Quenched free energy of a disordered three-state Potts chain in fields

Each site of an infinite chain has one of three colours. A step adds a site, with weight u, v or w for its colour, times x if it repeats the last one. Steps are independently of type A with (u, w) = (3, 4) or B with (u, w) = (1, 3), equally likely, and x = 3 and v = 1 throughout. Bound γ = lim ⟨ln Z⟩/N = −βf per step.

Bounds are rounded outwards (lower ones down, upper ones up), as are the least and greatest ratios below. Gaps come from the printed numbers.

The state is the last colour. From the old state (row) to the new (column), the transfer matrices are A = [9 1 4; 3 3 4; 3 1 12] and B = [3 1 3; 1 3 3; 1 1 9].

By Jensen, averaging Z itself bounds γ from above: (1/2)A + (1/2)B = [12 2 7; 4 6 7; 4 2 21]/2 has the characteristic polynomial 2λ³ − 39λ² + 200λ − 280 and top eigenvalue 12.2904, so γ ≤ 2.5089. Multiplying each type's matrix by some c > 0 only adds ⟨ln c⟩ to γ, but can improve this annealed bound (Morita). Annealing shifts the types' frequencies to 0.599 and 0.401, and c = (2, 3) counters that. It gives [27 5 17; 9 15 17; 9 5 51]/2, with eigenvalue 29.5225, and subtracting (1/2) ln 2 + (1/2) ln 3 leaves γ ≤ 2.4893. Such weights on runs of 2, 3 and 4 steps give 2.4892237, 2.4892204 and 2.4892200. From below, ln Z is convex in the entries' logarithms, so each entry may be replaced by its geometric mean: [5.19615 1 3.46410; 1.73205 3 3.46410; 1.73205 1 10.3923] has eigenvalue 11.9177, and γ ≥ 2.4780.

End the product of matrices with the column e = (1, 1, 2), which doesn't change γ. A step M after the k steps W multiplies Z by a weighted mean of the ratios of WMe's components to We's, whatever came earlier. So the mean logarithms of the least and greatest ratio bound γ.
k = 0: Ae = (18, 14, 28): 14 to 18; Be = (10, 10, 20): 10. So (1/2) ln 14 + (1/2) ln 10 ≤ γ ≤ (1/2) ln 18 + (1/2) ln 10, or 2.470 ≤ γ ≤ 2.597.
k = 1: AAe = (288, 208, 404): 101/7 to 16; ABe = (180, 140, 280): 10; BAe = (152, 144, 284): 71/5 to 76/5; BBe = (100, 100, 200): 10. So (1/4) ln(101/7) + (1/2) ln 10 + (1/4) ln(71/5) ≤ γ ≤ (1/4) ln 16 + (1/2) ln 10 + (1/4) ln(76/5), or 2.481 ≤ γ ≤ 2.525.
k = 2: AAAe = (4416, 3104, 5920): 14.653 to 46/3; AABe = (2880, 2080, 4040): 10; ABAe = (2648, 2024, 4008): 501/35 to 662/45; ABBe = (1800, 1400, 2800): 10; BAAe = (2284, 2124, 4132): 1033/71 to 571/38; BABe = (1520, 1440, 2840): 10; BBAe = (1452, 1436, 2852): 713/50 to 363/25; BBBe = (1000, 1000, 2000): 10. The unrounded ratios give 2.486 ≤ γ ≤ 2.502.
k = 3: AAAAe = (66528, 46240, 87392): 14.762 to 693/46; AAABe = (44160, 31040, 59200): 10; AABAe = (41888, 30048, 58064): 14.372 to 1309/90; AABBe = (28800, 20800, 40400): 10; ABAAe = (39208, 29752, 58560): 14.610 to 14.807; ABABe = (26480, 20240, 40080): 10; ABBAe = (25912, 20072, 40016): 14.291 to 14.396; ABBBe = (18000, 14000, 28000): 10; BAAAe = (34112, 31488, 60800): 14.714 to 14.936; BAABe = (22840, 21240, 41320): 10; BABAe = (21992, 20744, 40744): 14.346 to 14.469; BABBe = (15200, 14400, 28400): 10; BBAAe = (21372, 21052, 41596): 14.584 to 14.720; BBABe = (14520, 14360, 28520): 10; BBBAe = (14348, 14316, 28556): 14.278 to 14.348; BBBBe = (10000, 10000, 20000): 10. The unrounded ratios give 2.4881 ≤ γ ≤ 2.4938.

Gaps are relative to the plain annealed bound's excess over the last row's midpoint, 0.0197.
k | sequences | γ ≥ | γ ≤ | gap | time
3 | 16 | 2.4881 | 2.4938 | 29% | <0.01 s
4 | 32 | 2.4888 | 2.4910 | 11% | <0.01 s
5 | 64 | 2.48907 | 2.48985 | 4.0% | <0.01 s
6 | 128 | 2.48916 | 2.48946 | 1.5% | <0.01 s
7 | 256 | 2.48919 | 2.48931 | 0.61% | <0.01 s
8 | 512 | 2.489212 | 2.489253 | 0.21% | <0.01 s
10 | 2,048 | 2.4892187 | 2.4892244 | 0.029% | 0.01 s
12 | 8,192 | 2.48921970 | 2.48922049 | 0.0040% | 0.05 s

The periodic chain AB = [32 16 66; 16 16 54; 22 18 120] grows at 2.4839 per step, below γ. Long pure stretches, with eigenvalues 14.8558 and 10, give 2.5005, above γ.